Hydrogen in a spherical cavity with a Robin wall: local-energy bounds

In atomic units, H = −½∇² − 1/r acts in the 3D continuum region r < 3, with ∂ψ/∂r = −0.25ψ at r = 3. Bound E, the lowest level with ℓ = 0, from both sides. Levels are counted within that sector.

Bounds are rounded outwards (lower ones down, upper ones up). Gaps come from the printed numbers.

Put r = 3x and write the radial function as f(x). On 0 < x < 1,
  Hf = [−x f″ − 2f′ − 6f]/(18x).
The boundary condition is f′(1) = −(3/4)f(1). If f > 0 inside, E lies between the extremes of the local energy e = Hf/f (Barta). For e to stay finite, f needs f′(0) = −3f(0) (the cusp).

For f = a₀ + a₁x + a₂x² that means 3a₀ + a₁ = 0 and 3a₀ + 7a₁ + 11a₂ = 0, so f = 11 − 33x + 18x². It has a zero between 0 and 1/2, since f(1/2) = −1, and gives no bound.

Degree 4 allows:
  f = 37 − 111x + 153x² − 102x³ + 27x⁴,
  f′ = −111 + 306x − 306x² + 108x³,
  f″ = 306 − 612x + 324x²,
  18x·Hf = −252x + 306x² + 72x³ − 162x⁴,
  e = (−14 + 17x + 4x² − 9x³)/(37 − 111x + 153x² − 102x³ + 27x⁴).
Expand both polynomials in x^j(1 − x)^(4 − j):
j | numerator | denominator | ratio
0 | −14 | 37 | −0.378
1 | −39 | 37 | −1.054
2 | −29 | 42 | −0.690
3 | −6 | 19 | −0.316
4 | −2 | 4 | −0.500
The denominators are positive, so f has no other zero and e is a weighted mean of the ratios. Rows 1 and 3, rounded outwards, prove −1.055 ≤ E ≤ −0.315. Subdivision sharpens that to −0.649 ≤ E ≤ −0.378, with e least near x = 0.48.

Degree 7 does better:
  f = 40 − 120x + 187x² − 191x³ + 141x⁴ − 74x⁵ + 25x⁶ − 4x⁷,
  f′ = −120 + 374x − 573x² + 564x³ − 370x⁴ + 150x⁵ − 28x⁶,
  f″ = 374 − 1146x + 1692x² − 1480x³ + 750x⁴ − 168x⁵,
  18x·Hf = −402x + 1170x² − 1674x³ + 1374x⁴ − 606x⁵ + 74x⁶ + 24x⁷,
  e = (−201 + 585x − 837x² + 687x³ − 303x⁴ + 37x⁵ + 12x⁶)/(360 − 1080x + 1683x² − 1719x³ + 1269x⁴ − 666x⁵ + 225x⁶ − 36x⁷).
Expand both polynomials in x^j(1 − x)^(7 − j):
j | numerator | denominator | ratio
0 | −201 | 360 | −0.5583
1 | −822 | 1440 | −0.5708
2 | −1548 | 2763 | −0.5603
3 | −1758 | 3096 | −0.5678
4 | −1260 | 2223 | −0.5668
5 | −566 | 1017 | −0.5565
6 | −157 | 279 | −0.5627
7 | −20 | 36 | −0.5556
Rows 1 and 7, rounded outwards, prove −0.5709 ≤ E ≤ −0.5555. Subdivision sharpens that to −0.5649 ≤ E ≤ −0.5555, with e least near x = 0.39.

The next level in the sector is Δ ≈ 0.778 higher. Polynomials fitted to flatten e about a numerical solution's energy, checked exactly, give:
degree | lower | upper | gap/Δ | seconds
4 | −0.64 | −0.43 | 0.27 | 0.007
6 | −0.5659 | −0.5599 | 0.0077 | 0.01
8 | −0.563001 | −0.562921 | 1.0e-4 | 0.01
10 | −0.56296160 | −0.56296094 | 8.5e-7 | 0.02

At E ≈ −0.5630 the eigenfunction's series begins 1 − 3x + 4.69x² − 4.88x³ + 3.84x⁴ − 2.42x⁵, and f/40 begins 1 − 3x + 4.68x² − 4.78x³ + 3.53x⁴ − 1.85x⁵. The printed f of degree 7 has ⟨r⟩ ≈ 1.565, against 1.561 for the eigenfunction (both uncertified). Its bounds are 0.012 Δ apart, while its mean energy is only 6.5e-6 Δ above E (from unrounded values).

Local-energy bounds on the same level with ∂ψ/∂r = −σψ at r = 3:
σ | lower | upper
0 | −0.60920 | −0.60919
0.3 | −0.55606 | −0.55605
3 | −0.45727 | −0.45726
∞ (ψ = 0) | −0.42397 | −0.42396